Density-matrix conditions for 3-aminoacrolein in the Hubbard model

The molecule is C₃H₅NO, with the SMILES NC=CC=O. Its five heavy atoms, numbered in that order, have one π orbital each, and the four bonds are 1–2–3–4–5. The Hamiltonian is H = −t Σ hᵢⱼ + Σ εᵢnᵢ + U Σ nᵢ↑nᵢ↓, where hᵢⱼ = Σσ (c†ᵢσ cⱼσ + h.c.) hops along a bond. Here t = 1 and U = 1, so energies are in units of t. The site energy εᵢ is −2 on nitrogen 1, −1 on oxygen 5, and 0 elsewhere.

We bound E₀, the lowest energy of this finite lattice model with six π electrons and any spin, by minimizing ⟨H⟩ under conditions that every two-electron density matrix obeys. The dual solutions are verified in interval arithmetic.

Bounds are rounded outwards (lower ones down, upper ones up). Gaps, gains and their percentages come from the printed numbers, and those marked ≤ are rounded up.

The Hückel levels are −2.502, −1.818, −0.794, 0.522 and 1.591, so six free electrons close a shell below a gap of 1.316. The best determinant found gives E₀ ≤ −8.2014 and a numerical eigenvector of spin 0 over 100 determinants gives E₀ ≤ −8.2637, a correlation energy of 0.0623.

Averaged over spin rotations, the one- and two-electron density matrices have 190 distinct entries, which fix ⟨H⟩ and are tied by ⟨Σnᵢ⟩ = 6 and ⟨c†c(Σnᵢ − 6)⟩ = 0. Condition D asks for ⟨A†A⟩ ≥ 0 for every combination A of products cc, which gives blocks of 15 singlet and 10 triplet pairs. Alone, it lets all 15 electron pairs take the ground state of two electrons with the one-body terms divided by 5. That energy is at least −0.8756 for a singlet and −0.8640 for a triplet, so E₀ ≥ 15×(−0.8756) = −13.1340. This puts 4.35 electrons in one orbital.

Q does the same for c†c†, and G for c†c less a constant, with 25 charge and 25 spin operators. T1 and T2 ask for ⟨A†A + AA†⟩ ≥ 0 with A made of ccc or of c†cc, in which three-electron terms cancel; T2 has 125 spin-½ and 50 spin-3/2 operators.

conditions | largest block | seconds | E₀ ≥ | gap/correlation energy
DQ | 15 | 0.1 | −8.3449 | 130%
DG | 25 | 0.2 | −8.2791 | 25%
DQG | 25 | 0.2 | −8.2673 | 5.8%
DQG + T1 | 40 | 0.3 | −8.2639 | 0.32%
DQG + T2 terms within a bond | 29 | 0.2 | −8.2673 | 5.8%
DQG + T2 terms on any two atoms | 65 | 0.4 | −8.2651 | 2.2%
DQG + T1 + T2 | 125 | 1.5 | −8.2638 | ≤0.17%

The optima found violate the missing conditions by these lowest eigenvalues, for A with a unit vector of coefficients over distinct products of spin orbitals.

optimum | Q (singlet, triplet) | G (charge, spin) | T1 (spin ½, 3/2) | T2 (spin ½, 3/2)
D | −2.0, −2.0 | −5.2, −8.7 | −2.0, −2.0 | −8.7, −8.7
DQ | imposed | −0.028, −0.028 | −0.017, −0.011 | −0.049, −0.030
DG | −0.011, −0.0020 | imposed | −0.0093, −0.0017 | −0.014, −0.0064
DQG | imposed | imposed | −0.0014, −0.00045 | −0.0024, −0.0015
DQG + T1 | imposed | imposed | imposed | −0.00013, ≈ 0

A most violated T2 operator at the DQG optimum has 5%, 58% and 37% of its weight on one, two and three atoms. Of the 0.0035 that T1 and T2 gain together, T1 alone brings 97% and T2 within bonds 0%. Taking one block out of DQG lowers its unrounded bound by 0.030 for G's spin block, 0.007 for Q's singlets, 0.007 for G's charge block and 0.003 for D's singlets, and by under 0.001 for Q's triplets or D's triplets. Some of the uncertified optimal moments compare with the trial state's as follows.

moment | DQ | DQG | all five | trial state
⟨n₁⟩ | 1.793 | 1.792 | 1.792 | 1.792
⟨n₂⟩ | 0.828 | 0.810 | 0.809 | 0.809
⟨n₃⟩ | 1.112 | 1.117 | 1.117 | 1.117
⟨n₄⟩ | 0.826 | 0.812 | 0.812 | 0.812
⟨n₅⟩ | 1.440 | 1.469 | 1.470 | 1.470
⟨n₁↑n₁↓⟩ | 0.797 | 0.799 | 0.800 | 0.800
⟨n₂↑n₂↓⟩ | 0.108 | 0.131 | 0.132 | 0.132
⟨n₃↑n₃↓⟩ | 0.239 | 0.277 | 0.280 | 0.280
⟨n₄↑n₄↓⟩ | 0.105 | 0.133 | 0.135 | 0.135
⟨n₅↑n₅↓⟩ | 0.468 | 0.513 | 0.515 | 0.515
⟨h₁₂⟩ | 0.958 | 0.973 | 0.973 | 0.973
⟨h₂₃⟩ | 1.480 | 1.477 | 1.479 | 1.479
⟨h₃₄⟩ | 1.085 | 1.119 | 1.118 | 1.118
⟨h₄₅⟩ | 1.512 | 1.499 | 1.500 | 1.500
⟨S₁·S₂⟩ | −0.106 | −0.095 | −0.095 | −0.095
⟨S₂·S₃⟩ | −0.318 | −0.253 | −0.251 | −0.251
⟨S₃·S₄⟩ | −0.163 | −0.141 | −0.137 | −0.137
⟨S₄·S₅⟩ | −0.326 | −0.255 | −0.252 | −0.252
natural occupation 2 | 1.980 | 1.989 | 1.990 | 1.990
natural occupation 3 | 1.978 | 1.985 | 1.986 | 1.986
natural occupation 4 | 0.023 | 0.017 | 0.015 | 0.015
natural occupation 5 | 0.022 | 0.011 | 0.011 | 0.011

As the electron number N varies, the first three rungs give these lower bounds.

N | best determinant | trial spin | E₀ ≤ | DQ | DG | DQG | last gap/correlation energy
4 | −7.6196 | 0 | −7.6979 | −7.777 | −7.7013 | −7.6999 | 2.6%
5 | −8.061 | 1/2 | −8.117 | −8.216 | −8.149 | −8.133 | 29%
6 | −8.2014 | 0 | −8.2637 | −8.3449 | −8.2791 | −8.2673 | 5.8%
7 | −7.1953 | 1/2 | −7.2363 | −7.276 | −7.276 | −7.2430 | 16%
8 | −5.87801 | 0 | −5.92207 | −5.92208 | −5.944 | −5.92208 | ≤0.03%